Consistent marginals for the spin-½ Heisenberg chain with a field along z

Each site n ∈ ℤ has a spin Sₙ of length ½ (ħ = 1), and

H = Σₙ [Sₙ·Sₙ₊₁ − 0.5 Sᶻₙ].

Bound the ground-state energy per site, e, by requiring a cluster's density matrix to look translation invariant.

Gaps and percentages come from the printed, rounded numbers, unless stated otherwise.

On S₁…S₄, sharing each term equally among its copies gives

K = (1/3) (S₁·S₂ + S₂·S₃ + S₃·S₄) − (1/8) (Sᶻ₁ + Sᶻ₂ + Sᶻ₃ + Sᶻ₄),

whose translates add up to H. The lowest sectors of K begin at −0.194 for total Sᶻ = −1 (4 states), −(3 + 2√3)/12 ≈ −0.5387 for 0 (6) and −0.444 for 1 (4). So e ≥ −0.5387 (bounds are verified and rounded outwards). Averaged over translations, the true state has the same reduced density matrix (marginal) on S₁S₂S₃ and S₂S₃S₄, and minimizing ⟨K⟩ under that condition raises the bound to −0.5. To see what matters, each row below requires one more operator to have the same mean on all its copies in the cluster. Each was picked for its gain and simplicity, from up to 13 tried at that step.

operator | copies' means in the previous optimal density matrix | e ≥ | part of the full gain so far
Sₙ·Sₙ₊₁ | −0.68, −0.25, −0.68 | −0.5032 | 92%
SᶻₙSᶻₙ₊₁ | −0.151, −0.157, −0.151 | −0.5 | 100%

The multipliers of these conditions add terms that cancel between translates. Rounded, they give the certificate

K′ = S₂·S₃ − 0.125 Sᶻ₁ − 0.125 Sᶻ₂ − 0.125 Sᶻ₃ − 0.125 Sᶻ₄ + 0.75 Sᶻ₁Sᶻ₂ − 1.5 Sᶻ₂Sᶻ₃ + 0.75 Sᶻ₃Sᶻ₄.

On ↑↑↑↓, ↑↑↓↑, ↑↓↑↑, ↓↑↑↑ the matrix is [[−0.25, 0, 0, 0], [0, 0, 0.5, 0], [0, 0.5, 0, 0], [0, 0, 0, −0.25]]. The lowest sectors of K′ begin at −0.25 for total Sᶻ = −1, −0.5 for 0 and −0.5 for 1. So e ≥ −0.5.

On S₁…S₅, equal shares give −0.5320, and equal marginals on S₁…S₄ and S₂…S₅ give −0.4830.

operator | copies' means in the previous optimal density matrix | e ≥ | part of the full gain so far | lost if only this row is dropped (from unrounded values)
SᶻₙSᶻₙ₊₁Sᶻₙ₊₂ | −0.10, 0.02, −0.10 | −0.4935 | 79% | 1%
SˣₙSˣₙ₊₁ + SʸₙSʸₙ₊₁ | −0.37, −0.27, −0.27, −0.37 | −0.4875 | 91% | 15%
Sᶻₙ | 0.096, 0.085, 0.031, 0.085, 0.096 | −0.4851 | 96% | 3%
SˣₙSᶻₙ₊₁Sˣₙ₊₂ + SʸₙSᶻₙ₊₁Sʸₙ₊₂ | 0.044, 0.038, 0.044 | −0.4845 | 97% | 1%
SᶻₙSˣₙ₊₁Sˣₙ₊₂ + SᶻₙSʸₙ₊₁Sʸₙ₊₂ | −0.062, −0.064, −0.066 | −0.4841 | 98% | 0.8%

Rounded, the multipliers of these conditions give

K″ = 0.25 S₁·S₂ + 0.25 S₂·S₃ + 0.25 S₃·S₄ + 0.25 S₄·S₅ + 0.05 Sᶻ₁ − 0.23 Sᶻ₂ − 0.16 Sᶻ₃ − 0.19 Sᶻ₄ + 0.03 Sᶻ₅ + 0.18 Sᶻ₁Sᶻ₂Sᶻ₃ − 0.57 Sᶻ₂Sᶻ₃Sᶻ₄ + 0.39 Sᶻ₃Sᶻ₄Sᶻ₅ − 0.14 (Sˣ₁Sˣ₂ + Sʸ₁Sʸ₂) + 0.16 (Sˣ₂Sˣ₃ + Sʸ₂Sʸ₃) + 0.14 (Sˣ₃Sˣ₄ + Sʸ₃Sʸ₄) − 0.16 (Sˣ₄Sˣ₅ + Sʸ₄Sʸ₅) + 0.21 (Sˣ₁Sᶻ₂Sˣ₃ + Sʸ₁Sᶻ₂Sʸ₃) − 0.28 (Sˣ₂Sᶻ₃Sˣ₄ + Sʸ₂Sᶻ₃Sʸ₄) + 0.07 (Sˣ₃Sᶻ₄Sˣ₅ + Sʸ₃Sᶻ₄Sʸ₅) + 0.17 (Sᶻ₁Sˣ₂Sˣ₃ + Sᶻ₁Sʸ₂Sʸ₃) − 0.08 (Sᶻ₂Sˣ₃Sˣ₄ + Sᶻ₂Sʸ₃Sʸ₄) − 0.09 (Sᶻ₃Sˣ₄Sˣ₅ + Sᶻ₃Sʸ₄Sʸ₅).

The lowest sectors of K″ begin at −0.482 for total Sᶻ = −½, −0.48611 for ½ and −0.365 for 3/2. So e ≥ −0.4862. The last row's −0.4841 uses the multipliers before rounding, and the full −0.4830 uses all the conditions, in separate certificates.

Matrix-product states of bond dimension χ give e ≤ −0.444 (χ = 2), −0.455 (χ = 4), −0.457 (χ = 8), −0.4576 (χ = 16) and −0.4577 (χ = 32). The best product state found has −0.2812, so the correlation energy is about 0.1765. The table's three lower bounds impose no condition, equal means for the terms of H, and equal marginals. The gap from the third to −0.4577 is given relative to the correlation energy.

cluster | states | no condition | terms of H | marginals | gap | time
S₁S₂ | 4 | −0.75 | −0.75 | −0.75 | 166% | 0.01 s
S₁S₂S₃ | 8 | −7/12 | −0.520 | −0.520 | 35% | 0.02 s
S₁…S₄ | 16 | −0.5387 | −0.502 | −0.5 | 24% | 0.03 s
S₁…S₅ | 32 | −0.5320 | −0.4851 | −0.4830 | 14% | 0.03 s
S₁…S₆ | 64 | −0.499 | −0.476 | −0.474 | 9.2% | 0.04 s
S₁…S₇ | 128 | −0.509 | −0.474 | −0.474 | 9.2% | 0.1 s
S₁…S₈ | 256 | −0.489 | −0.4677 | −0.4676 | 5.6% | 1 s

Hence −0.4676 ≤ e ≤ −0.4577. The lower bound comes from the marginals on S₁…S₈, by a separate certificate that is not printed. On S₁…S₈, operators outside H close 1% of the gap left at −0.4677.

uncertified mean | optimum on 4 spins | on 8 | trial state
Sₙ·Sₙ₊₁ | −0.500 | −0.440 | −0.428
Sᶻₙ | 0.0001 | 0.056 | 0.060
SᶻₙSᶻₙ₊₁ | −0.167 | −0.138 | −0.134

The optimum has entropy 0.01 bits on S₁…S₄ but 1.00 on S₁S₂S₃, a drop that no translation-invariant state can have. On S₁…S₈ the drop is 0.35 bits.

With coefficient g on O = Sᶻₙ, equal marginals within S₁…S₇ and freshly optimized trial states with χ ≤ 16 give:

g | e ≥ | e ≤ | product state | gap | ⟨O⟩ at the optimum | in the trial state
−0.25 | −0.459 | −0.446 | −0.258 | 6.9% | 0.030 | 0.029
−0.5 | −0.474 | −0.4576 | −0.2812 | 9.3% | 0.071 | 0.060
−0.75 | −0.492 | −0.476 | −0.320 | 10% | 0.072 | 0.094
−1 | −0.517 | −0.505 | −0.375 | 9.2% | 0.125 | 0.132
−1.5 | −0.605 | −0.593 | −0.531 | 19% | 0.214 | 0.229